23 particles with the Yukawa repulsion exp(−2r)/r in a periodic 2D cell

23 identical classical particles lie in a periodic cell of area 23, which is a square. They and their images interact by v(r) = exp(−2r)/r. Enclose e₀, the least value of the energy per particle e.

Bounds, including those on the frustration, are rounded outwards (lower ones down, upper ones up). Gaps come from the printed bounds.

The edges are 4.796, 4.796, and the wave exp(2πik·x) with indices (n₁ n₂) has k² = q/23, where q = n₁² + n₂². Take Ewald's split v = s + w with s = ∫ exp(−τr²) exp(−1/τ) dτ/√(πτ) over τ > π, and let a hat denote the Fourier transform. Then e = b + ½ Σ s(r) + ½ Σ m ŵ(k). The first sum is over a particle's partners and images, averaged over particles, and the second over k ≠ 0, with m = |Σ exp(2πik·x)|²/529. The constant is b = [ŵ(0) − w(0)]/2 = 0.36505. Both sums are nonnegative, so e₀ ≥ 0.3650.

A Bravais lattice fits if its reciprocal basis has integer indices with determinant ±23. The best found are:
basis | q | first three r (partners) | ½ Σ s | ½ Σ m ŵ | e, at most
(4 −3) (1 5) | 25, 26 | 1.043 (2), 1.063 (2), 1.123 (2) | 0.01555 | 0.01359 | 0.39419
(1 4) (5 −3) | 17, 34 | 0.86 (2), 1.216 (2), 1.268 (2) | 0.0308 | 0.0256 | 0.4215
(3 −2) (4 5) | 13, 41 | 0.752 (2), 1.335 (2), 1.474 (2) | 0.0635 | 0.0505 | 0.4791
(1 3) (7 −2) | 10, 53 | 0.659 (2), 1.319 (2), 1.518 (2) | 0.121 | 0.091 | 0.578
None of 304 numerical descents beats the first.

Following Delsarte and Yudin, move a function g(x) = Σ g_k cos(2πk·x)/23 from the first sum to the second. Both stay nonnegative if g lies below s summed over images and g_k ≥ −ŵ(k), and the bound rises by [g₀ − g(0)]/2. Linear programs find g, and Taylor bounds on boxes prove the inequality. Gaps are relative to the 0.0291 between b and the upper bound. Unused waves have g_k = 0, so their ½ Σ m ŵ is dropped, which is listed for the best trial on the same scale. The relaxed (dual) optimum can give an unused wave an impossible m ≤ −0.002, and the first with k² < 5.5 is named.
q up to | waves | lower bound | gap | dropped | violated | seconds
5 | 20 | 0.3675 | 92% | 47% | m(2 2) = −0.77 | 0.07
13 | 44 | 0.3784 | 54% | 47% | m(4 0) = −0.033 | 0.08
25 | 80 | 0.3819 | 42% | 27% | m(6 0) = −0.11 | 0.2
50 | 160 | 0.39362 | 2.0% | under 0.1% | m(6 4) = −0.19 | 0.2 (second of two passes)
74 | 240 | 0.39393 | 0.89% | under 0.1% | m(9 0) = −0.057 | 0.3
113 | 356 | 0.39394 | 0.86% | under 0.1% | m(9 6) = −0.080 | 0.4
So 0.39394 ≤ e₀ ≤ 0.39419.

Some waves of the best certificate, with m averaged over those related by symmetry (uncertified; 0 means zero within the solvers' tolerance):
indices | number | q | k | ŵ | ŵ + g_k | m, relaxed | m, trial
(1 0) | 4 | 1 | 0.209 | 0.894 | 0.947 | 0 | 0
(1 1) | 4 | 2 | 0.295 | 0.638 | 0.680 | 0 | 0
(2 0) | 4 | 4 | 0.417 | 0.359 | 0.382 | 0 | 0
(2 2) | 4 | 8 | 0.590 | 0.139 | 0.140 | 0 | 0
(3 0) | 4 | 9 | 0.626 | 0.112 | 0.109 | 0 | 0
(3 1) | 8 | 10 | 0.659 | 0.0908 | 0.0855 | 0 | 0
(3 2) | 8 | 13 | 0.752 | 0.0499 | 0.0403 | 0 | 0
(4 0) | 4 | 16 | 0.834 | 0.0283 | 0.0175 | 0 | 0
(4 1) | 8 | 17 | 0.860 | 0.0235 | 0.0131 | 0 | 0
(3 3) | 4 | 18 | 0.885 | 0.0196 | 0.00938 | 0 | 0
(4 2) | 8 | 20 | 0.933 | 0.0137 | 0.00476 | 0 | 0
(4 3) | 8 | 25 | 1.043 | 0.00577 | 0 | 0.22 | 0.25
(5 0) | 4 | 25 | 1.043 | 0.00577 | 0 | 0.026 | 0
(5 1) | 8 | 26 | 1.063 | 0.00487 | 0 | 0.28 | 0.25
(5 2) | 8 | 29 | 1.123 | 0.00295 | 0 | 0.21 | 0.25
(4 4) | 4 | 32 | 1.180 | 0.00180 | 0 | 0.075 | 0
(5 3) | 8 | 34 | 1.216 | 0.00130 | 0.00047 | 0 | 0
(6 0) | 4 | 36 | 1.251 | 0.000939 | 0.00048 | 0 | 0
(6 1) | 8 | 37 | 1.268 | 0.000800 | 0.00067 | 0 | 0
(6 2) | 8 | 40 | 1.319 | 0.000496 | 0.00096 | 0 | 0
Over all waves, and from unrounded values, the trial's ½ Σ (ŵ + g_k) m is under 1% of the gap, and its pairs' s − g is the rest.

The infinite triangular crystal has e = 0.393543. This cell provably frustrates it, by between 0.00039 and 0.00065 per particle.